24 free fermions in a polyomino of 14 squares

· · A B ·
· · C D ·
E F G H I
J K L M ·
N · · · ·

A to N are unit squares. Spinless fermions fill the lowest 24 levels λₙ of the continuum −∇² in their union, which has hard walls. Bound each level and the total energy. Which level is sin πx sin πy?

Bounds are rounded outwards (lower ones down, upper ones up). Gaps and percentages come from the printed bounds.

With area 14, the Li–Yau bound on the sum is 2π×24²/14 ≥ 258.5. Cutting the region into rectangles, and freeing each side that isn't entirely wall, lowers every level. A rectangle's levels are π² times the sum of (half-waves/length)² along x and y:

piece | size | hard on | levels/π²
ABCD | 2×2 | left, right, top | (1/2)² + (1/4)² = 5/16; (1/2)² + (3/4)² = 13/16; 1 + (1/4)² = 17/16; 1 + (3/4)² = 25/16; (1/2)² + (5/4)² = 29/16; (3/2)² + (1/4)² = 37/16; too high: 1 + (5/4)² = 41/16
EJN | 1×3 | left, bottom, top | (1/2)² + (1/3)² = 13/36; (1/2)² + (2/3)² = 25/36; (1/2)² + 1 = 5/4; (1/2)² + (4/3)² = 73/36; too high: (3/2)² + (1/3)² = 85/36
FGHKLM | 3×2 | bottom | 0 + (1/4)² = 1/16; (1/3)² + (1/4)² = 25/144; (2/3)² + (1/4)² = 73/144; 0 + (3/4)² = 9/16; (1/3)² + (3/4)² = 97/144; (2/3)² + (3/4)² = 145/144; 1 + (1/4)² = 17/16; 0 + (5/4)² = 25/16; 1 + (3/4)² = 25/16; (1/3)² + (5/4)² = 241/144; (4/3)² + (1/4)² = 265/144; (2/3)² + (5/4)² = 289/144; (4/3)² + (3/4)² = 337/144; too high: 1 + (5/4)² = 41/16
I | 1×1 | right, bottom, top | (1/2)² + 1 = 5/4; too high: (3/2)² + 1 = 13/4

Hard partitions raise every level:

piece | size | levels/π²
ABCDGHLM | 2×4 | (1/2)² + (1/4)² = 5/16; (1/2)² + (1/2)² = 1/2; (1/2)² + (3/4)² = 13/16; 1 + (1/4)² = 17/16; (1/2)² + 1 = 5/4; 1 + (1/2)² = 5/4; 1 + (3/4)² = 25/16; (1/2)² + (5/4)² = 29/16; 1 + 1 = 2; (3/2)² + (1/4)² = 37/16; (1/2)² + (3/2)² = 5/2; (3/2)² + (1/2)² = 5/2; 1 + (5/4)² = 41/16; (3/2)² + (3/4)² = 45/16; 1 + (3/2)² = 13/4; (3/2)² + 1 = 13/4; too high: (1/2)² + (7/4)² = 53/16
EFJK | 2×2 | (1/2)² + (1/2)² = 1/2; (1/2)² + 1 = 5/4; 1 + (1/2)² = 5/4; 1 + 1 = 2; (1/2)² + (3/2)² = 5/2; (3/2)² + (1/2)² = 5/2; 1 + (3/2)² = 13/4; (3/2)² + 1 = 13/4; too high: (1/2)² + 2² = 17/4
I, N | 1×1 | 1 + 1 = 2; too high: 1 + 2² = 5

Crouzeix–Raviart levels μₙ on triangles of diameter at most h give 1/λₙ ≤ 1/μₙ + (0.1893h)² (Liu). This proves λ₂₆ ≥ 30.4, which lets the Lehmann–Goerisch method turn 25 piecewise polynomial Ritz functions into lower bounds. Level by level, there are four lower bounds and two upper ones:

n | ≥ cut | ≥ enclosing 5×5 box | ≥ Liu | ≥ Lehmann | ≤ Ritz | ≤ partitioned
1 | 0.61 | 0.78 | 2.28 | 2.29787 | 2.29789 | 3.09
2 | 1.71 | 1.97 | 3.68 | 3.69331 | 3.69332 | 4.94
3 | 3.08 | 1.97 | 4.77 | 4.78865 | 4.78867 | 4.94
4 | 3.56 | 3.15 | 6.79 | 6.83111 | 6.83114 | 8.02
5 | 5.00 | 3.94 | 7.77 | 7.81418 | 7.81420 | 10.49
6 | 5.55 | 3.94 | 9.67 | 9.75150 | 9.75154 | 12.34
7 | 6.64 | 5.13 | 10.17 | 10.23566 | 10.23569 | 12.34
8 | 6.85 | 5.13 | 11.44 | 11.51542 | 11.51544 | 12.34
9 | 8.01 | 6.71 | 11.86 | 11.92956 | 11.92957 | 12.34
10 | 9.93 | 6.71 | 13.37 | 13.45867 | 13.45870 | 15.43
11 | 10.48 | 7.10 | 13.75 | 13.84259 | 13.84261 | 17.89
12 | 10.48 | 7.89 | 15.23 | 15.33578 | 15.33581 | 19.74
13 | 12.33 | 7.89 | 16.75 | 16.86421 | 16.86423 | 19.74
14 | 12.33 | 9.86 | 17.63 | 17.78197 | 17.78201 | 19.74
15 | 15.42 | 9.86 | 17.88 | 18.02259 | 18.02262 | 19.74
16 | 15.42 | 10.26 | 19.60 | 19.73920 | 19.73921 | 22.83
17 | 15.42 | 10.26 | 21.60 | 21.85528 | 21.85538 | 24.68
18 | 16.51 | 11.44 | 22.22 | 22.44978 | 22.44988 | 24.68
19 | 17.88 | 11.44 | 23.62 | 23.88222 | 23.88243 | 24.68
20 | 18.16 | 12.63 | 23.90 | 24.18290 | 24.18313 | 24.68
21 | 19.80 | 13.42 | 24.04 | 24.29628 | 24.29642 | 25.30
22 | 20.01 | 13.42 | 24.83 | 25.09225 | 25.09256 | 27.76
23 | 22.82 | 14.60 | 26.73 | 27.01581 | 27.01654 | 32.08
24 | 23.09 | 14.60 | 27.34 | 27.68193 | 27.68309 | 32.08

Below, bracketing sums the cut and partitioned columns, and the finer Liu row and the last row sum theirs. The other rows are separate runs. Rows with a polynomial degree use Lehmann–Goerisch and Ritz, on meshes that are plain or graded towards the re-entrant corners. Liu's totals are compared with the last upper bound.

method | size | total ≥ | total ≤ | gap/upper | time
bracketing | 4 and 4 pieces | 281 | 432 | 35% | –
Liu, h = 0.35 | 632 edges | 336.0 | – | 12% | 0.1 s
Liu, h = 0.088 | 10592 edges | 376.9 | – | 0.91% | 2.1 s
degree 2 | 185 functions | no bound, as Ritz value 25 is 31.62 | 395.9 | – | 10 ms
degree 3 | 445 functions | 373.6 | 381.4 | 2.0% | 60 ms
degree 3, graded | 853 functions | 377.7 | 380.9 | 0.84% | 90 ms
degree 5, graded | 3621 functions | 380.3587 | 380.3621 | 0.00089% | 0.4 s

The function sin πx sin πy vanishes on every grid line, so 2π² = 19.739… is an exact level. Only the enclosure of λ₁₆ contains it, so it is that level, and simple. It has 14 nodal domains, where Courant's theorem allows 16.